A strict-correlation bound on the ground state of two electrons hopping on 9 sites of a face-centred cubic lattice

A finite lattice model has two spin-½ electrons, at most two per site. With coordinates in units of 1/√2, the sites are A (0,0,0), B (2,0,0), C (1,1,0), D (1,0,1), E (0,1,1), F (2,1,1), G (1,2,1), H (0,3,1), J (0,2,2). The Coulomb pair energy 60/r is rounded to w = 60, 42, 35, 30, 27, 24, 23 at squared distances r² = 1, 2, 3, 4, 5, 6, 7. A pair on one site has w = 180. A uniform field, adding 3 per unit of the first coordinate, gives the rounded site energies v = A 0, B 6, C 3, D 3, E 0, F 6, G 3, H 0, J 0. With n_i counting the particles on site i, the Hamiltonian is Ĥ = T + Σ v_i n_i + W, where W is the total repulsion and T hops with amplitude −t = −10 along the bonds AC, AD, AE, BC, BD, BF, CD, CE, CF, CG, DE, DF, EG, EJ, FG, GH, GJ, HJ. E₀ is its lowest eigenvalue.

Bounds are rounded outwards (lower ones down, upper ones up). Gaps come from the printed numbers.

The pair energies are
    A   B   C   D   E   F   G   H   J
A 180  42  60  60  60  35  35  27  30
B     180  60  60  35  60  35  23  24
C         180  60  60  60  60  35  35
D             180  60  60  42  27  35
E                 180  42  60  42  60
F                     180  60  30  35
G                         180  60  60
H                             180  60
J                                 180

Upper bounds. Without hopping, the best configuration (list of occupied sites) is AH, with repulsion 27 and site energy 0, so E₀ ≤ 27. A trial vector from diagonalizing 81 states of least |S_z| gives E₀ ≤ −28.14, with ⟨n⟩ = A 0.18, B 0.17, C 0.25, D 0.25, E 0.22, F 0.17, G 0.24, H 0.23, J 0.28 (rounding makes them total 1.99). Gaps are relative to the 55.14 that hopping gains.

Lower bounds. For any potential u, Ĥ = (T + Σ (v_i + u_i) n_i) + (W − Σ u_i n_i). The first part describes free fermions, and is at least the sum of its lowest filled levels, which are rounded down here. The second is classical, and is at least its minimum over the 45 configurations.
1. Take u = 0. The filled levels sum to −2·41.19 = −82.38. The classical minimum is 23, at BH. So E₀ ≥ −59.38 (gap 57%).
2. Take u = −v, which leaves bare hopping. The filled levels sum to −2·43.76 = −87.52. The classical minimum is 27 + 0 = 27, at AH. So E₀ ≥ −60.52 (gap 59%).
3. Take the mean field of the trial occupations, Σ_{j≠i} w_ij ⟨n_j⟩ + 90⟨n_i⟩, rounded and shifted: u = (5, 0, 23, 17, 24, 11, 22, 0, 9). The filled levels sum to −2·25.98 = −51.96. The classical minimum is 35 − 32 = 3, at CJ (tied with DG). So E₀ ≥ −48.96 (gap 38%).
4. Maximize over u, which is Kohn–Sham theory with the strictly correlated functional, and round: u = (9, 6, 23, 16, 18, 13, 15, 0, 1). The filled levels sum to −2·27.25 = −54.50. The classical minimum is 35 − 24 = 11, at AG (tied with BE, CJ, DG, DH and EF). So E₀ ≥ −43.50 (gap 28%).

Before u is rounded, mixtures of the free ground states and of the classical minima share one density, A 0.19, B 0.13, C 0.27, D 0.24, E 0.30, F 0.17, G 0.28, H 0.15, J 0.27 (uncertified). The determinant of the filled levels is itself a trial state, with energy at most −14.5. The gap of 15.36 has two sources: the trial vector lies 5.89 above step 4's sum of levels and 9.47 above its classical minimum. Eight of the vector's likeliest configurations are
configuration | repulsion W | Σu | W − Σu above its minimum | probability
CJ | 35 | 24 | 0 | 0.066
DJ | 35 | 17 | 7 | 0.061
DH | 27 | 16 | 0 | 0.057
DG | 42 | 31 | 0 | 0.056
CH | 35 | 23 | 1 | 0.049
BJ | 24 | 7 | 6 | 0.044
AG | 35 | 24 | 0 | 0.043
AJ | 30 | 10 | 9 | 0.040

Changing the hopping, with u optimized anew and each gap relative to that hopping's gain:
t | E₀ ≥, with u = 0 | E₀ ≥, best u | E₀ ≤ | gap
1 | 17.4 | 25.35 | 25.90 | 50%
3 | 1.2 | 13.13 | 17.79 | 51%
10 | −59.4 | −43.50 | −28.14 | 28%
30 | −234.2 | −214.49 | −193.23 | 9.7%
100 | −846.7 | −825.36 | −800.79 | 3.0%